Diffusion coefficient of a two-lane exclusion process

Each site of an infinite chain is a rung, with no particle (0), one in the upper (U) or lower (L) lane, or both (2). Strings of adjacent sites change at these rates:
U0 ⇌ 0U: 2 both ways
UL ⇌ 02: 1/2 both ways
20 ⇌ LU: 1/2 both ways
2L ⇌ L2: 1/8 both ways
L0 ⇌ 0L: 1 both ways
LU ⇌ 02: 1/4 both ways
20 ⇌ UL: 1/4 both ways
2U ⇌ U2: 1/16 both ways
U ⇌ L: 2 forward, 4/3 back
In equilibrium the sites are independent, and 0, U, L, 2 have probabilities 1/2, 1/6, 1/4, 1/12. Particles are conserved, so there is no gap: if nothing else is conserved, hydrodynamics predicts that a wave of small wave number k relaxes at the rate Dk². Bound the Green–Kubo coefficient D.

Bounds are rounded outwards (lower ones down, upper ones up). Percentages come from the printed bounds, and the one after “at least” is rounded down.

The density is 7/12, and the particle number's variance per site is χ = 59/144. By the Varadhan–Spohn formula, Dχ is the infimum of ΣPc(d + δG)². The sum is over the forward moves, of probability P, rate c and particle displacement d, and δG is the change in any weighted count G of local patterns. G = 0 gives Dχ ≤ (1/12)(2) + (1/24)(1/2) + (1/24)(1/2) + (1/48)(1/8) + (1/8) + (1/24)(1/4) + (1/24)(1/4) + (1/72)(1/16) = 103/288, so D ≤ 103/118.

Upper bounds. Let N count a pattern, with * for any site. Scaling one count optimally removes b²/A, where b = ΣPc·d·δG and A = ΣPc·δG². For G = N(2U) − N(U2), the flux Pc splits by (d, δG), apart from (0, 0), as (0, −1): 11/432, (0, 1): 11/432, (1, −2): 91/55296, (1, −1): 793/27648, (1, 0): 645/2048, (1, 1): 85/6912, (1, 2): 1/13824. The distinct gains from a pattern of up to 2 sites that contains no 0, alone or less its mirror image:
G | b | A | D ≤
N(UL) | 23/1536 | 1019/4608 | 0.8705
N(U2) | 5/512 | 0.05001 | 0.8683
N(L2) | 5/1536 | 463/9216 | 0.8724
N(LU) − N(UL) | −23/768 | 0.3580 | 0.8668
N(2U) − N(U2) | −5/256 | 0.09878 | 0.8635
N(2L) − N(L2) | −5/768 | 0.09979 | 0.8719
Together, N(2U) − N(U2), N(2L) − N(L2) and N(LU) − N(UL) have A = [[2731,−1513,−745], [−1513,2759,947], [−745,947,9899]]/27648 and b = (−5/256, −5/768, −23/768). The weights −A⁻¹b = (0.346, 0.225, 0.0882) remove b·A⁻¹b, and give D ≤ 0.8464.

Lower bounds. Take other reversible rates a, of either sign, on the same moves, such that forward minus backward rates in a window equal h(window less its last site) − h(window less its first). Then ΣPa·δG = 0 for every G, and Cauchy–Schwarz gives Dχ ≥ (ΣPad)²/Σ(Pa²/c).
With each rule padded to 2 sites (an odd extra site goes on the right), take a = 9 for U0→0U, 5 for UL→02, 5 for 20→LU, 1 for 2L→L2, 7 for L0→0L, 3 for LU→02, 3 for 20→UL, −1 for 2U→U2, and otherwise 0. Then h = 9[U] + 7[L] + 8[2], where brackets test a pattern. So Dχ ≥ (331/144)²/(307/18), and D ≥ 0.7560.

Optimizing over all patterns, or all such rates, within a window:
sites | independent choices of a | D ≥ | D ≤ | seconds
2 | 4 | 0.7561 | 0.8464 | <0.01
3 | 10 | 0.7916 | 0.8422 | 0.06
4 | 51 | 0.8359 | 0.8416 | 1
5 | 192 | 0.8381 | – | 2

So 0.8381 ≤ D ≤ 0.8416, a width of 0.42% of the upper bound. The uncorrelated estimate G = 0 is too high by at least 3.7%. With the same rates at other densities (a on 4 sites, G on 3):
density | bound from G = 0 | D ≥ | D ≤
47/532 | 1.315 | 1.308 | 1.310
17/70 | 1.169 | 1.151 | 1.156
11/10 | 0.5000 | 0.4644 | 0.4681
69/44 | 0.2512 | 0.2382 | 0.2388